Two unequal rooms joined by two doors

The hard box 0 < x < 10, 0 < y < 8 has a thin hard wall at x = 7, open for 0 < y < 4 and 6 < y < 7. Bound the lowest levels of the continuum −∇².

Bounds, including those on the lowest level's shift, are rounded outwards (lower ones down, upper ones up). Gaps, percentages and the shift come from the printed numbers.

Without the wall, the first levels are 41π²/1600 = 0.2529 and 89π²/1600 = 0.5490. With the doors shut, the first is 113π²/3136 = 0.355633. At energy E, the mode sin qy with q = mπ/8 has κ = √(q² − E), and with unit value at the wall and zero at both ends, its slope drops there by D = κ(coth 7κ + coth 3κ).

Weinstein's method lowers the levels by relaxing ψ = 0 on the wall to the single condition ∫gψ dy = 0. Take g = 12 on (4, 4.25), 3 on (4.25, 5.75), 4 on (5.75, 6), 3 on (7, 7.25) and 1 on (7.25, 8), so that G = ∫g sin qy dy = [12 cos(4q) − 9 cos(17q/4) + cos(23q/4) − 4 cos(6q) + 3 cos(7q) − 2 cos(29q/4) − cos(8q)]/q. At E = 0.327:

m | κ | D | G | G²/D ≤
1 | 0.41568i | −1.621 | 8.1957 | −41.43
2 | 0.5384 | 1.1217 | −4.9779 | 22.10
3 | 1.030 | 2.064 | −2.919 | 4.13
4 | 1.463 | 2.926 | 3.180 | 3.46
5 | 1.8784 | 3.757 | 2.062 | 1.14
6 | 2.286 | 4.572 | −2.840 | 1.77
7 | 2.689 | 5.378 | −0.381 | 0.03
8 | 3.089 | 6.178 | −0.077 | 0.01
9 | 3.4877 | 6.975 | 3.365 | 1.63
10 | 3.885 | 7.770 | −2.290 | 0.68

The later terms add at most 4.81, for a total of at most −1.67. A negative total means that the constraint removes the one level below E, so λ₁ ≥ 0.327. From above, let ψ solve −∇²ψ = Eψ in each room. Across the doors it is piecewise linear, with 0 at the ends and 6 at 2, 5 at 3.5 and 1 at 6.5. Its transform is F = [11/3 sin(2q) + 28/3 sin(7q/2) − 10 sin(4q) − 2 sin(6q) + 4 sin(13q/2) − 2 sin(7q)]/q². At E = 0.332:

m | κ | D | F | F²D ≤
1 | 0.4216485i | −2.0587 | 11.6036 | −277.1
2 | 0.5337 | 1.1133 | 11.2784 | 141.7
3 | 1.02758 | 2.059 | 3.958 | 32.3
4 | 1.4613 | 2.923 | −3.010 | 26.5
5 | 1.877 | 3.754 | −1.831 | 12.6
6 | 2.2847 | 4.569 | 1.063 | 5.2
7 | 2.688 | 5.376 | 0.385 | 0.8
8 | 3.0883 | 6.177 | −0.540 | 1.9
9 | 3.487 | 6.974 | −1.057 | 7.8
10 | 3.8845 | 7.769 | 0.934 | 6.8

The later terms add at most 27.9, for a total of at most −13.6. This has the sign of ∫|∇ψ|² − Eψ², so λ₁ ≤ 0.332. With several functions of each kind the sums become matrices, whose negative eigenvalues count the levels. The first row below starts afresh, with a constant g on each piece of wall and a single hat function in each door, and later rows subdivide these, most finely near the wall's tips.

functions g, ψ | λ₁ | λ₂ | λ₃ | λ₄ | λ₁'s gap/shift | time
2, 2 | 0.324 to 0.338 | 0.651 to 0.716 | 0.836 to 0.858 | 1.039 to 1.053 | 53% | 0.2 s
9, 6 | 0.3282 to 0.3303 | 0.679 to 0.691 | 0.8411 to 0.8449 | 1.045 to 1.049 | 7.9% | 0.1 s
16, 14 | 0.32874 to 0.32921 | 0.6819 to 0.6841 | 0.8422 to 0.8431 | 1.046 to 1.047 | 1.8% | 0.2 s
33, 31 | 0.328920 to 0.328970 | 0.6825 to 0.6828 | 0.8425 to 0.8427 | 1.046 to 1.047 | 0.19% | 0.5 s

The shift of λ₁ from the shut room is 0.02666 to 0.02672, and the table divides by the first. That is 26% of what removing the wall would give, with 63% of it open.